Elementary eigenfunctions of F⁸⁺ beside an antiproton at E = −2

An electron in ℝ³ has H = −½Δ − 9/r_A + 1/r_B in atomic units, with A and B fixed R apart. In ξ = (r_A+r_B)/R and η = (r_B−r_A)/R, some eigenfunctions are an exponential times a polynomial. At which distances does that happen for axial angular momentum 1 and energy −2? Which levels are these, and what bounds follow at other R?

Bounds are rounded outwards (lower ones down, upper ones up). Slacks come from the printed bounds.

Put p = R and ψ = (x+iy)f(ξ)g(η), with AB along z. Then 2r_Ar_B(H + 2) acts on fg as X + Y, where
X = −(ξ²−1)∂² − 4ξ∂ + p²(ξ²−1) − 8pξ and Y = −(1−η²)∂² + 4η∂ + p²(1−η²) − 10pη,
the last coefficients being R times the charges' sum 8 and difference 10. A solution needs Xf = αf and Yg = −αg. With s = ξ − 1, X acts as follows on the powers of s that multiply e^(−ps):
1 → −4p − 4ps,
s → −4 − 4s − 2ps²,
s² → −12s + (4p − 10)s².
So it keeps polynomials of degree 2. In w = −η − 1, −Y has the same form, and keeps those of degree 3:
1 → −6p − 6pw,
w → −4 + (−2p − 4)w − 4pw²,
w² → −12w + (2p − 10)w² − 2pw³,
w³ → −24w² + (6p − 18)w³.

The leading minors of α minus the first tridiagonal matrix are
α + 4p,
α² + 4pα + 4α,
α³ + 14α² − 16p²α + 40α − 96p².
The leading minors of α minus the second tridiagonal matrix are
α + 6p,
α² + 8pα + 4α + 12p²,
α³ + 6pα² + 14α² − 4p²α + 24pα + 40α − 24p³ − 168p²,
α⁴ + 32α³ − 40p²α² + 292α² − 768p²α + 720α + 144p⁴ − 3024p².
Eliminating α, the two determinants share a root, for p ≠ 0, exactly when 25p⁶ − 81p⁴ − 153p² + 81 = 0. That has 2 positive roots. The zeros of f on ξ > 1 and of g on |η| < 1 then say which level it is, by Sturm's theorem, and it is named after its united-atom limit.

p ≈ 0.6638, R₀ in [0.66378, 0.66379], α ≈ −4.44: f ≈ (ξ+0.37)(ξ−4.56)e^(−pξ) has one node and g ≈ (η+7.29)(η+3.36)(η−0.43)e^(pη) has one node, so this is 4dπ.
p ≈ 2.110, R₀ in [2.1098, 2.1099], α ≈ −14.06: f ≈ (ξ+0.77)(ξ+0.19)e^(−pξ) has no node and g ≈ (η+2.01)(η−0.28)(η−0.80)e^(pη) has 2 nodes, so this is 4fπ.

By the virial theorem the product RE falls along a level as R grows. So (−2)R₀/R is a lower bound at every R < R₀, and an upper bound at every R > R₀. Here it is beside enclosures from long Laguerre and Legendre series with proved tails, the slack being its distance from their nearer end:
level | R | bound | enclosure | slack/(−E)
4dπ | 0.6 | E ≥ −2.213 | [−1.997, −1.996] | 11%
4dπ | 0.7 | E ≤ −1.896 | [−2.003, −2.002] | 5.3%
4fπ | 2 | E ≥ −2.110 | [−1.990, −1.989] | 6.0%
4fπ | 2.2 | E ≤ −1.918 | [−2.010, −2.009] | 4.5%